Lower bounds from spin-reflection positivity for a 10-site piece of the triangular lattice in the attractive Hubbard model

The sites, with one orbital each, lie on a triangular grid:

 1   2   3       4
   5   6   7   8   9
        10

The 15 nearest-neighbour bonds are 1–2–3, 5–6–7–8–9, 1–5, 2–5, 2–6, 3–6, 3–7, 4–8, 4–9, 6–10 and 7–10. The Hamiltonian is H = −t Σ hᵢⱼ + U Σ nᵢ↑nᵢ↓, where hᵢⱼ = Σσ (c†ᵢσ cⱼσ + h.c.) hops along a bond. Here t = 1 and U = −4, so energies are in units of t.

E(N) is the lowest energy of this finite lattice model with N electrons. We certify E(8) and its even neighbours.

Bounds are rounded outwards (lower ones down, upper ones up), unless marked ≈. Differences and percentages come from the printed numbers, and errors marked < are rounded up.

Every multiplet of 8 electrons has a state with four of each spin. Its amplitudes form a 210×210 matrix W, indexed by the up and down occupations a and b. H acts as L(W) = TW + WT + D∘W, where T is the one-body operator for four spinless fermions, ∘ multiplies entries and D(a, b) = −4a·b. So D is minus a Gram matrix.

Replacing a Hermitian W by |W| can't raise that term and changes no other, so some lowest state has W₀ ⪰ 0 (Lieb). If W ≻ 0 and L(W) ⪰ eW, then E(8) tr(W₀W) = tr(W₀L(W)) ≥ e tr(W₀W). This matrix form of Barta's bound needs only 210×210 factorizations for 44,100 amplitudes. The one-electron levels are −3.445, −2.179, −1.508, −0.202, 0.339, 0.766, 1, 1.344, 1.856 and 2.029. W = 1 has L(W) = 2T − 16, so the lowest four give e ≈ 2×(−7.334) − 16 = −30.668. The best determinant found gives −22.26667 and a converged Lanczos vector −23.74768. Errors below are measured from the latter, as shares of the correlation energy between the two, 1.48101.

The matrix exp(−βT) is a number-projected BCS state, and multiplying its entries by exp(−gD), a Gutzwiller factor, keeps it positive. With tr W² = 1 and δ = 10⁻⁷ added to the diagonal, the largest e and the Rayleigh quotient bracket E(8) (a dash is below −100):

β | g = 0 | g = 0.05 | g = 0.1 | g = 0.2 | g = 0.3
0.3 | [−25.3, −22.1] | [−25.9, −21.6] | [−26.5, −21.0] | [−27.5, −19.7] | [−28.4, −18.6]
0.5 | [−44, −22.99] | [−24.56, −22.96] | [−25.1, −22.6] | [−26.3, −21.4] | [−27.3, −20.0]
0.7 | [–, −22.86] | [−32.8, −23.26] | [−24.28, −23.26] | [−25.5, −22.3] | [−26.6, −20.9]
1.5 | [–, −21.9] | [−60, −22.87] | [−33.0, −23.42] | [−25.9, −23.37] | [−26.0, −22.2]
3 | [–, −21.5] | [−73, −22.5] | [−48, −23.24] | [−41, −23.43] | [−38, −22.4]
10 | [–, −21.4] | [–, −22.4] | [–, −23.16] | [–, −23.39] | [–, −22.4]

The best lower bound here, at β = 0.7 and g = 0.1, errs by 36%, and the best upper bound, at β = 3 and g = 0.2, by 21%. The latter state's own lower bound is worse than that of W = 1. Lanczos vectors grown from W = 1 needn't be positive, so δ is tuned for their lower bounds.

steps | least eigenvalue of W | δ | E(8) ≥ | error | E(8) ≤ | error
4 | −0.02 | 0.1 | −25.76 | 136% | −22.801 | 64%
8 | −0.008 | 0.1 | −25.43 | 114% | −23.581 | 11%
12 | −0.01 | 0.1 | −26.93 | 215% | −23.720 | 1.9%
16 | −0.003 | 0.03 | −27.61 | 261% | −23.7444 | 0.22%
24 | 5×10⁻⁶ | 0.001 | −24.35 | 41% | −23.74765 | 0.0020%
32 | 4×10⁻⁶ | 10⁻⁴ | −23.813 | 4.4% | −23.74768 | <0.0007%

After 89 Lanczos steps, W's eigenvalues begin 0.804, 0.256, 0.236, 0.203 and 0.188. With δ = 10⁻⁹ it proves −23.74770 ≤ E(8) ≤ −23.74768, in 0.3 s. Other sectors go the same way.

N | size of W | free electrons | E(N) ≥ | E(N) ≤ | E(N) − E(N − 2)
2 | 10 | −6.890 | −8.0008 | −8.0007 | –
4 | 45 | −11.248 | −14.1921 | −14.1920 | [−6.1914, −6.1912]
6 | 120 | −14.264 | −19.7091 | −19.7090 | [−5.5171, −5.5169]
8 | 210 | −14.668 | −23.7477 | −23.7476 | [−4.0387, −4.0385]
10 | 252 | −13.990 | −27.1697 | −27.1696 | [−3.4221, −3.4219]
12 | 210 | −12.458 | −30.3688 | −30.3687 | [−3.1992, −3.1990]

So at N = 8 the next pair costs 0.6164 to 0.6168 more than the last, against 1.082 for free electrons.